Frustrating spins 1/2 on an octagonal bipyramid

All 10 sites have spin s = 1/2. H = Σ J Sᵢ·Sⱼ over 24 bonds:
J = 2 on 1–2, 1–8, 2–3, 3–4, 4–5, 5–6, 6–7, 7–8
J = 1 on 2–9, 2–10, 4–9, 4–10, 6–9, 6–10, 8–9, 8–10
J = x on 1–9, 1–10, 3–9, 3–10, 5–9, 5–10, 7–9, 7–10
As x rises from 0, bound the first point x* at which the ground state's total spin changes.

Bounds are rounded outwards (lower ones down, upper ones up), and the intercepts and slopes of the states' lines are rounded up. Percentages come from the printed bounds.

Write H = A + xB. For x ≤ 0, Lieb–Mattis applies to the sublattices {1,3,5,7,9,10} and {2,4,6,8}, of spins 6×1/2 = 3 and 4×1/2 = 2, so S = 1. Let E be the lowest energy with S = 1, and F that of the other 5 sectors. Certified diagonalization (<0.1 s) gives, at x = 0:
S | multiplets | energy ≥ | slope ⟨B⟩ ≤
0 | 42 | −7.303 | 0.001
1 | 90 | −9.025 | 1.815
2 | 75 | −6.802 | 1.801
3 | 35 | −3.356 | 1.908
4 | 9 | 0.999 | 2.001
The one sector left out has energy ≥ 5.999.

Split B into solvable pieces, with S(…) summing spins:
  S(9,10)·S(1,3,5,7) ≥ −1×(2 + 1) = −3
So B ≥ −3. By Weyl, F ≥ −7.303 − 3x while E's state at x = 0 gives E ≤ −9.024 + 1.815x, so x* ≥ 1.721/4.815 ≥ 0.357.

E and F are concave, so they lie above their chords and below their states' lines ⟨A⟩ + x⟨B⟩. The spin holds while one of E's lines is under F's chords, and has changed once one of F's lines is under E's chords. A coarse scan first finds the spin changed at x = 1, so start there.
x = 1: E ≥ −7.303 with line −7.302 + 0.001x, and F ≥ −8.257 (S = 0) with line −7.256 − 0.999x.
  −9.024 + 1.815x minus F's chord is −1.721 at 0 and 1.048 at 1, so x* ≥ 1×1.721/2.769 ≥ 0.621.
  −7.256 − 0.999x minus E's chord is 1.769 at 0 and −0.952 at 1, so x* ≤ 1×1.769/2.721 ≤ 0.651.
x = 0.64: E ≥ −7.8836 with line −8.995 + 1.7367x, and F ≥ −7.8979 (S = 0) with line −7.2612 − 0.9945x.
  −8.995 + 1.7367x minus F's chord is −1.692 at 0 and 0.014388 at 0.64, so x* ≥ 0.64×1.692/1.706388 ≥ 0.6346.
  −7.2612 − 0.9945x minus E's chord is 1.7638 at 0 and −0.01408 at 0.64, so x* ≤ 0.64×1.7638/1.77788 ≤ 0.6350.

So 0.6346 ≤ x* ≤ 0.6350. The width is 0.063% of the lower end, and Weyl's bound reached 56% of that end. To first order in x, S = 0 would cross at (−7.303 + 9.025)/(1.815 − 0.001) ≈ 0.949. Classical spins start to cant near 0.667. Further diagonalization finds a ground state with S = 0 at x = 0.637, 1 and 1.5; S = 1 at x = 2, 3, 5 and 10.